Sharing out the kinetic energy in H₁₃¹²⁺ as a centred hexagonal prism

Nucleus 1 (charge 1) is at (0,0,0); nuclei 2–7 (charge 1) are at height z = 0.8, 1 from the z axis, at azimuths 0°, 60°, …, 300°; nuclei 8–13 (charge 1) are at height z = −0.8, 1 from the z axis, at azimuths 0°, 60°, …, 300°. They are held fixed. An electron in ℝ³, at distances r₁, …, r₁₃ from them, has H = −½Δ − 1/r₁ − … − 1/r₁₃ in atomic units. How well do fragments of fewer than 13 nuclei bound its ground energy E from below?

Bounds are rounded outwards (lower ones down, upper ones up). Gaps, and the percentages of them closed, come from the printed bounds.

The point group D₆h makes the sites within {2–13} equivalent. The distances are
site | to 1 | to 2–13
1 | – | 1.28 (×12)
2 | 1.28 | 1 (×2), 1.6, 1.73 (×2), 1.89 (×2), 2, 2.36 (×2), 2.56

If H is an average of Hamiltonians with charges on fewer sites, E is at least the average of their ground energies, since H's ground state is a trial state for each of these fragments. If each fragment's weight is shared among its images under D₆h, it's enough to match the total charges 1 on {1} and 12 on {2–13}. Single atoms do best with charge 13 each and the weights 1/13 and 12/13, which gives E ≥ −84.5. For more sites, a search with linear programs picks weights, and charges in steps of 1. Beyond pairs it skips some sets of sites, favouring the most spread out. Pairs are certified in spheroidal coordinates, larger fragments by Birman–Schwinger.

With nearest-neighbour pairs:
−½Δ − 6/r₁ − 6/r₂ (sites 1.28 apart) ≥ −22.81, weight 1/6
−½Δ − 6/r₂ − 6/r₃ (sites 1 apart) ≥ −24.44, weight 1/3
−½Δ − 7/r₂ − 7/r₃ ≥ −31.78, weight 1/2
The charges add up: (1/6)(6) = 1 on {1}; (1/6)(6) + (1/3)(12) + (1/2)(14) = 12 on {2–13}. So E ≥ −(1/6)(22.81) − (1/3)(24.44) − (1/2)(31.78) ≥ −27.84.

With all pairs:
−½Δ − 7/r₁ − 7/r₂ (sites 1.28 apart) ≥ −30.03, weight 1/7
−½Δ − 6/r₂ − 6/r₁₁ (sites 2.56 apart) ≥ −20.35, weight 1/2
−½Δ − 7/r₂ − 7/r₁₁ ≥ −27.24, weight 5/14
The charges add up: (1/7)(7) = 1 on {1}; (1/7)(7) + (1/2)(12) + (5/14)(14) = 12 on {2–13}. So E ≥ −(1/7)(30.03) − (1/2)(20.35) − (5/14)(27.24) ≥ −24.20.

With triples:
−½Δ − 5/r₁ − 5/r₂ − 5/r₁₁ (sites 1.28, 1.28, 2.56 apart) ≥ −20.42, weight 1/5
−½Δ − 4/r₂ − 4/r₅ − 4/r₉ (sites 2, 1.89, 2.36 apart) ≥ −12.33, weight 2/3
−½Δ − 5/r₂ − 5/r₅ − 5/r₉ ≥ −18.09, weight 2/15
The charges add up: (1/5)(5) = 1 on {1}; (1/5)(10) + (2/3)(12) + (2/15)(15) = 12 on {2–13}. So E ≥ −(1/5)(20.42) − (2/3)(12.33) − (2/15)(18.09) ≥ −14.72.

With quadruples:
−½Δ − 4/r₁ − 4/r₂ − 4/r₄ − 4/r₁₂ (sites 1.28, 1.28, 1.28, 1.73, 2.36, 2.36 apart) ≥ −17.58, weight 1/4
−½Δ − 3/r₂ − 3/r₅ − 3/r₉ − 3/r₁₂ (sites 2, 1.89, 2.36, 2.36, 1.89, 2 apart) ≥ −9.29, weight 3/4
The charges add up: (1/4)(4) = 1 on {1}; (1/4)(12) + (3/4)(12) = 12 on {2–13}. So E ≥ −(1/4)(17.58) − (3/4)(9.29) ≥ −11.37.

All 13 nuclei together, with 18 Sturmian shells each, give −9.4724 ≤ E ≤ −9.4708 in 4.7 s. Gaps are measured from −9.4708.
fragments | site sets tried | lower | gap/(−E) | previous gap closed | added time
atoms | 2 | −84.5 | 792% | – | –
nearest-neighbour pairs | 2 | −27.84 | 194% | 76% | 0.3 s
all pairs | 8 | −24.20 | 156% | 20% | 0.4 s
triples | 7 | −14.72 | 55% | 64% | 12 s
quadruples | 7 | −11.37 | 20% | 64% | 15 s

By weight, the chosen pairs are 2.38 apart, against 1.74 over all 78 pairs. Searching again without one pair and its equivalents takes −24.20 to −26.85 for {1,2} and −24.38 for {2,11}. The pair bound lets each fragment choose its own state, with these uncertified moments:
state | ⟨−½Δ⟩ | ⟨1/r⟩ at 1 | ⟨1/r⟩ at 2–13
{1,2}, charges 7, 7 | 24.2 | 3.87 | 3.87
{2,11}, charges 6, 6 | 18.0 | – | 3.19
{2,11}, charges 7, 7 | 24.5 | – | 3.70
all 13 | 1.3 | 1.54 | 0.773
On average they pay 21.2 of kinetic energy for 45.4 of attraction, where the real state pays 1.3 for 10.8.

The nuclei repel by at least 48.84, so the −27.84 from nearest-neighbour pairs, unlike the atoms' bound, puts this geometry above −0.5, the energy of hydrogen and 12 distant bare nuclei.